Barta's bound for the XY model on a 13-site fragment of the body-centred cubic lattice

For 13 spins 1/2, H = Σ (SᵢˣSⱼˣ + SᵢʸSⱼʸ) over 24 bonds: 1–4, 1–6, 2–4, 2–5, 2–6, 2–7, 3–5, 3–7, 4–8, 4–9, 5–9, 5–10, 6–8, 6–9, 6–11, 7–9, 7–10, 7–11, 8–12, 9–12, 9–13, 10–13, 11–12, 11–13. Bound the lowest energy E with total Sᶻ = 1/2, and the step from E to the lowest energy with Sᶻ = 3/2.

Bounds are rounded outwards (lower ones down, upper ones up) unless marked “about”, and the stars' minima are rounded down. Errors and the step's range come from the printed bounds.

Rotating the sublattice {4,5,6,7,12,13} by π about z (Marshall) makes every exchange element −1/2, so E ≥ min Hψ/ψ for any ψ > 0 on the 1716 configurations with 6 spins down. If a counts antiparallel bonds, ψ = 1 has Hψ/ψ = −0.5a. As a is at most 24 and averages 24×2×6×7/(13×12) = 168/13, −12 ≤ E ≤ −6.461.

Take ψ = tᵃ with t = 1.11. Exchanging an antiparallel bond's spins adds −½t^(the change in a) to the diagonal energy. The worst configuration at each a:
a | configurations | down spins of the worst | Hψ/ψ
24 | 1 | {4,5,6,7,12,13} | −½(4t⁻⁴ + 6t⁻⁵ + 4t⁻⁶ + 6t⁻⁷ + 2t⁻⁸ + 2t⁻⁹) ≥ −6.437
22 | 2 | {1,2,8,9,10,11} | −½(t⁻³ + 5t⁻⁴ + 6t⁻⁵ + 3t⁻⁶ + 5t⁻⁷ + t⁻⁸ + t⁻⁹) ≥ −6.212
21 | 2 | {1,2,3,8,9,11} | −½(t⁻² + 2t⁻³ + 3t⁻⁴ + 6t⁻⁵ + 3t⁻⁶ + 4t⁻⁷ + t⁻⁸ + t⁻⁹) ≥ −6.084
20 | 6 | {4,5,6,7,10,12} | −½(t⁴ + t⁻² + 3t⁻³ + 4t⁻⁴ + 6t⁻⁵ + 3t⁻⁶ + 2t⁻⁷) ≥ −6.644
19 | 12 | {3,4,5,6,12,13} | −½(t⁵ + t⁻¹ + 2t⁻² + 2t⁻³ + 4t⁻⁴ + 6t⁻⁵ + 2t⁻⁶ + t⁻⁷) ≥ −6.710
18 | 27 | {1,5,7,8,9,11} | −½(t + 2 + 4t⁻¹ + 3t⁻² + 6t⁻³ + 2t⁻⁴) ≥ −7.427
17 | 48 | {3,4,6,9,10,12} | −½(3t + 2 + 3t⁻¹ + 5t⁻² + 3t⁻³ + t⁻⁴) ≥ −7.472
16 | 79 | {4,5,7,8,9,11} | −½(t² + 2t + 3 + 6t⁻¹ + 3t⁻² + t⁻³) ≥ −7.512
15 | 162 | {5…9,11} | −½(t³ + t² + 4t + 1 + 5t⁻¹ + 3t⁻²) ≥ −7.490
14 | 254 | {1,6,7,9,10,12} | −½(3t² + 5t + 3 + 3t⁻¹) ≥ −7.475
13 | 354 | {1,4,7,9,10,12} | −½(2t³ + 2t² + 7t + 2) ≥ −7.485
12 | 356 | {2,6,7,8,10,11} | −½(2t⁵ + 2t³ + 2t² + 4t + 2) ≥ −7.505
11 | 244 | {2,3,6,7,8,11} | −½(2t⁵ + t⁴ + 2t³ + 3t² + 2t + 1) ≥ −7.270
10 | 111 | {1,2,3,6,7,11} | −½(2t⁵ + 2t⁴ + 2t³ + 4t²) ≥ −7.035
9 | 40 | {1,3,6,8,11,12} | −½(3t⁵ + 3t³ + 2t² + t) ≥ −6.367
8 | 12 | {6,8,9,11,12,13} | −½(2t⁵ + 2t⁴ + 3t³ + t²) ≥ −5.871
7 | 6 | {1,4,6,8,9,12} | −½(t⁵ + 2t⁴ + 4t³) ≥ −5.096
So E ≥ −7.512. Raising t worsens the row a = 12, and lowering it a = 16. Numerically, those values of a hold 14% and 8.6% of the true state's weight.

For comparison, a star of d bonds with Sᶻ = m has its lowest level at −Δ/4 − ½√((d+1)²/4 + (Δ² − 1)m²) if |m| ≤ (d − 1)/2, where Δ = 0 is the zz coupling. Its polarized states, at Δd/4, lie higher. H is the sum of the stars of 3, 4 and 5 bonds around {4,5,6,7,12,13}, with the minima −4/4, −½√(2.5² − 1×0.5²) and −6/4, so E ≥ −2×1 − 2×1.225 − 2×1.5 = −7.45.

The eigenvector certifies −6.79236 ≤ E ≤ −6.79235. Barta's and Rayleigh's bounds, each optimized, with parameters counted after symmetry and errors relative to that upper end:
  tᵃ (1 parameter): −7.511 (11%) and −6.721 (1.1%)
  a factor per bond and site (19 parameters, 0.2 s): −7.218 (6.3%) and −6.757 (0.52%)
  + pairs at distance 2 (37 parameters, 0.4 s): −6.947 (2.3%) and −6.7896 (0.040%)
  + all pairs (42 parameters, 0.2 s): −6.921 (1.9%) and −6.7906 (0.026%)
Rayleigh's best t is about 1.110, and at its unrounded value Barta's bound is about −7.512.

With 5 spins down, such functions give [−6.594, −6.4781]. So by them alone the step lies between −6.594 + 6.7906 = 0.1966 and −6.4781 + 6.921 = 0.4429. That sector's eigenvector certifies [−6.47972, −6.47971], and the two eigenvectors narrow the difference to [0.31263, 0.31265].